Temple and Schur bounds for Cu₄Ni as a 5-site fragment of the face-centred cubic lattice

Sites 1, 3, 4, 5 are Cu²⁺ (s = 1/2); site 2 is Ni²⁺ (s = 1). H = Σ J Sᵢ·Sⱼ over 5 bonds (model values, cm⁻¹):
J = 60 on 2–4
J = 30 on 1–3, 1–4
J = 26 on 3–4
J = 25 on 4–5
Bound E(S), the lowest energy of total spin S, and find the ground state's spin.

Bounds are rounded outwards (lower ones down, upper ones up), and the squared elements w and the terms of Schur's sum are rounded up. Errors and differences come from the printed numbers.

With S(…) summing spins, H is H₀ = 30 S₁·S₃ + 30 S(1,2,3,5)·S₄ plus V = 30 S₂·S₄ − 4 S₃·S₄ − 5 S₄·S₅. If S(1,3), S(1,3,5) and S(1,2,3,5) have spins a, b and c, H₀ has Kambe's levels ε = 15 a(a+1) − 15 c(c+1) + 15 S(S+1) − 33.75. Piece by piece,
  30 S₂·S₄ ≥ −30×(1/2)×(1 + 1) = −30
  −4 S₃·S₄ ≥ −4×(1/2)×(1/2) = −1
  −5 S₄·S₅ ≥ −5×(1/2)×(1/2) = −1.25
So V ≥ −30 − 1 − 1.25 = −32.25.

By Weyl, a sector's nth level is at least its nth ε − 32.25; ρ is this bound for n = 2. Its first Kambe state has ⟨H⟩ = η ≥ E, where each bond of V adds J × projection factors × the dot product of the groups it joins. V's squared elements w to other states follow from 6j symbols, and only nonzero ones are listed. Temple gives E ≥ η − Σw/(ρ − η) if η < ρ. The Schur complement gives E ≥ L if L < ρ and Σ w/(ε − 32.25 − L) ≤ η − L.

S = 1, 6 multiplets: (a, b, c) = (0, 1/2, 3/2) at ε = −60, (1, 1/2, 3/2) at −30, (1, 3/2, 3/2) at −30, (0, 1/2, 1/2) at −15, …
  η = −60 + 30×(2/3)×(−5/4) + 0 − 5×(1/3)×(−5/4) = −995/12, between −82.9167 and −82.9166, and ρ = −62.25.
  To (1, 1/2, 3/2) at −30: w = 4²×25/432 < 0.92593
  To (1, 3/2, 3/2) at −30: w = 4²×5/108 < 0.74075
  To (0, 1/2, 1/2) at −15: w = (30 + 5)²×2/9 < 272.23
  To (1, 1/2, 1/2) at 15: w = 4²×2/27 < 1.1852
  To (1, 3/2, 1/2) at 15: w = 4²×1/108 < 0.14815
  Temple: E ≥ −82.9167 − 275.23003/20.6666 ≥ −96.24, worse than Weyl's −92.25.
  Schur: L = −89.45 works, as 0.92593/27.2 + 0.74075/27.2 + 272.23/42.2 + 1.1852/72.2 + 0.14815/72.2 ≤ 0.0341 + 0.0273 + 6.451 + 0.0165 + 0.0021 = 6.531 ≤ 6.5333.

S = 0, 3 multiplets: (a, b, c) = (0, 1/2, 1/2) at ε = −45, (1, 1/2, 1/2) at −15, (1, 3/2, 1/2) at −15.
  η = −45 + 30×(4/3)×(−3/4) + 0 − 5×(−1/3)×(−3/4) = −76.25, and ρ = −47.25.
  To (1, 1/2, 1/2) at −15: w = 4²×1/48 < 0.3334
  To (1, 3/2, 1/2) at −15: w = 4²×1/6 < 2.667
  Temple: E ≥ −76.25 − 3.0004/29 ≥ −76.36.
  Schur: L = −76.36 works, as 0.3334/29.11 + 2.667/29.11 ≤ 0.012 + 0.092 = 0.104 ≤ 0.11.

S = 2, 4 multiplets: (a, b, c) = (1, 3/2, 5/2) at ε = −45, (0, 1/2, 3/2) at 0, (1, 1/2, 3/2) at 30, (1, 3/2, 3/2) at 30.
  η = −45 + 30×(2/5)×(−7/4) − 4×(1/5)×(−7/4) − 5×(1/5)×(−7/4) = −62.85, and ρ = −32.25.
  To (0, 1/2, 3/2) at 0: w = 4²×3/20 = 2.4
  To (1, 1/2, 3/2) at 30: w = (−4 + 2×5)²×1/20 = 1.8
  To (1, 3/2, 3/2) at 30: w = (3×30 + 4 + 5)²×1/25 = 392.04
  Temple: E ≥ −62.85 − 396.24/30.6 ≥ −75.80.
  Schur: L = −68.84 works, as 2.4/36.59 + 1.8/66.59 + 392.04/66.59 ≤ 0.066 + 0.028 + 5.888 = 5.982 ≤ 5.99.

Diagonalization certifies −86.2950 ≤ E(1) ≤ −86.2949. Errors from that upper end, relative to η − E ≈ −82.9166 + 86.2949 = 3.3783, with Schur and Ritz keeping the lowest Kambe states exactly:
  Weyl: ≥ −92.25 (176%)
  Temple: ≥ −96.24 (294%)
  1 state: ≥ −89.45 (93%), ≤ −82.9166 (100%)
  3 states: ≥ −89.43 (93%), ≤ −82.96 (98.7%)
  4 states: ≥ −86.2985 (0.11%), ≤ −86.2899 (0.15%)
Second-order perturbation theory, −82.9166 − 0.92593/30 − 0.74075/30 − 272.23/45 − 1.1852/75 − 0.14815/75 ≈ −89.04, is too low by 81% of η − E.

For other spins Weyl gives E(3) ≥ 12.75 from (1, 3/2, 5/2). So S = 1 is lowest, by between −76.36 + 86.2949 = 9.9349 and −76.25 + 86.295 = 10.045 cm⁻¹.